A particle in a polyomino of 13 squares

· · · A · ·
· · B C · ·
· · D E F G
H I J K L ·
· · M · · ·

A to M are unit squares. Bound the lowest eigenvalue λ of the continuum −∇² in the lettered region, with ψ = 0 on its walls. Where is the coarse lower bound's slack?

Bounds are rounded outwards (lower ones down, upper ones up). Gaps come from the printed bounds.

Enlarging the region lowers λ, so the enclosing 6×5 box gives λ ≥ π²(1/36 + 1/25) ≥ 0.6689. Rounding it into a disc of the same area 13 also lowers it (Faber–Krahn), so λ ≥ 2.4048²π/13 ≥ 1.397. Along a wall-to-wall chord of length ℓ, the kinetic energy is at least π²/ℓ² per unit probability. Summed over the axis-parallel chords through a point, 1/ℓ² is 1/25 + 1/16 = 41/400 in J and K; 1/16 + 1/16 = 1/8 in D and E; 1/25 + 1/4 = 29/100 in L; 1/16 + 1/4 = 5/16 in B, C and F; 1/25 + 1 = 26/25 in H and I; 1/16 + 1 = 17/16 in A, G and M. So λ ≥ 41π²/400 ≥ 1.011.

The inscribed 2×3 rectangle BCDEJK gives λ ≤ 13π²/36 ≤ 3.565. A better trial state mixes the normalized ground states of four rectangles, each extended by zero: u₁ on BCDEJK (2×3, level 3.565), u₂ on DEFJKL (3×2, level 3.565), u₃ on ACEK (1×4, level 10.49) and u₄ on DEFG (4×1, level 10.49). Where they overlap, (∫uᵢuⱼ, ∫∇uᵢ·∇uⱼ) is (0.656, 1.44) for u₁u₂; (0.534, 1.65) for u₁u₃ and u₂u₄; (0.429, 0.737) for u₁u₄ and u₂u₃; (0.335, 0.415) for u₃u₄. These are rounded to the safe side, and ψ = 10u₁ + 10u₂ + u₃ + u₄ has ∫ψ² ≥ 372.39 and ∫|∇ψ|² ≤ 1118.29, so λ ≤ 3.004.

Hersch's method gives each shared edge its own number p, and adds p∫ψ² over that edge to the energy on one side and −p∫ψ² on the other, which changes nothing in total. Each square then separates into intervals with these Robin coefficients at their ends (∞ at walls), and λ is at least the lowest square's level. The table gives each interval's two coefficients and its ground state, with rounded constants and coordinates measured within the square, and adds up the exact levels, each rounded down.

square | x ends: ground state | y ends: ground state | level ≥
A | (∞, ∞): sin(πx) | (−2.7, ∞): sinh(2.67(1−y)) | 9.869 − 7.153 = 2.716
B | (∞, −0.6): sin(1.05x) | (−0.5, ∞): sin(1.17(1−y)) | 1.108 + 1.358 = 2.466
C | (0.6, ∞): sin(1.88(1−x)) | (−1.2, 2.7): sinh(1.09(1−y) + 0.43) | 3.533 − 1.189 = 2.344
D | (∞, −0.3): sin(1.35x) | (0.1, 0.5): cos(0.734y − 0.14) | 1.829 + 0.538 = 2.367
E | (0.3, 1.1): cos(1.07x − 0.27) | (0.3, 1.2): cos(1.10y − 0.27) | 1.148 + 1.203 = 2.351
F | (−1.1, 2.7): sinh(0.955(1−x) + 0.37) | (0.5, ∞): sin(1.84(1−y)) | −0.912 + 3.373 = 2.461
G | (−2.7, ∞): sinh(2.67(1−x)) | (∞, ∞): sin(πy) | −7.153 + 9.869 = 2.716
H | (∞, −2.7): sinh(2.67x) | (∞, ∞): sin(πy) | −7.153 + 9.869 = 2.716
I | (2.7, −2.7): exp(2.7x) | (∞, ∞): sin(πy) | −7.290 + 9.869 = 2.579
J | (2.7, −0.1): sin(1.09x + 0.39) | (2.7, −0.1): sin(1.09y + 0.39) | 1.198 + 1.198 = 2.396
K | (0.1, 0.6): cos(0.782x − 0.13) | (∞, −0.3): sin(1.35y) | 0.611 + 1.829 = 2.440
L | (−0.6, ∞): sin(1.05(1−x)) | (∞, −0.5): sin(1.17y) | 1.108 + 1.358 = 2.466
M | (∞, ∞): sin(πx) | (∞, −2.7): sinh(2.67y) | 9.869 − 7.153 = 2.716

Hence λ ≥ 2.344, set by C. Subdividing tightens this. Each row below uses the optimal p on its grid for the lower bound, and Rayleigh–Ritz with piecewise biquadratic functions for the upper one. Graded parts grow as 1:3:5:… from both ends.

parts per side | numbers p | functions | lower | upper | gap/upper | time
1 | 15 | 31 | 2.395 | 2.612 | 8.3% | 10 ms
2 equal | 82 | 165 | 2.458 | 2.585 | 4.9% | 20 ms
4 equal | 372 | 745 | 2.513 | 2.574 | 2.4% | 40 ms
8 equal | 1576 | 3153 | 2.542 | 2.570 | 1.1% | 0.2 s
8 graded | 1576 | 3153 | 2.553 | 2.567 | 0.55% | 0.1 s
16 graded | 6480 | 12961 | 2.5627 | 2.5666 | 0.15% | 0.8 s

The certificate's 2.344 closes 81% of the gap between Faber–Krahn's 1.397 and the upper bound 2.5666.

With undivided squares, the best p makes all 13 levels equal, and their Lagrange multipliers act as probabilities. On the best trial state the 13 inequalities have a total slack of 2.5666 − 2.395 ≈ 0.17. The shares, uncertified, are:

square | multiplier | trial probability | slack
E | 33.6% | 34.0% | 39.2%
D, K (each) | 15.9% | 17.2% | 2.2%
J | 10.9% | 10.0% | 30.4%
C, F (each) | 6.8% | 6.2% | 9.4%
B, L (each) | 4.4% | 4.3% | 1.3%
I | 0.5% | 0.2% | 1.6%
M | 0.4% | 0.2% | 1.6%
A, G (each) | 0.2% | 0.1% | 0.7%
H | <0.1% | <0.1% | <0.1%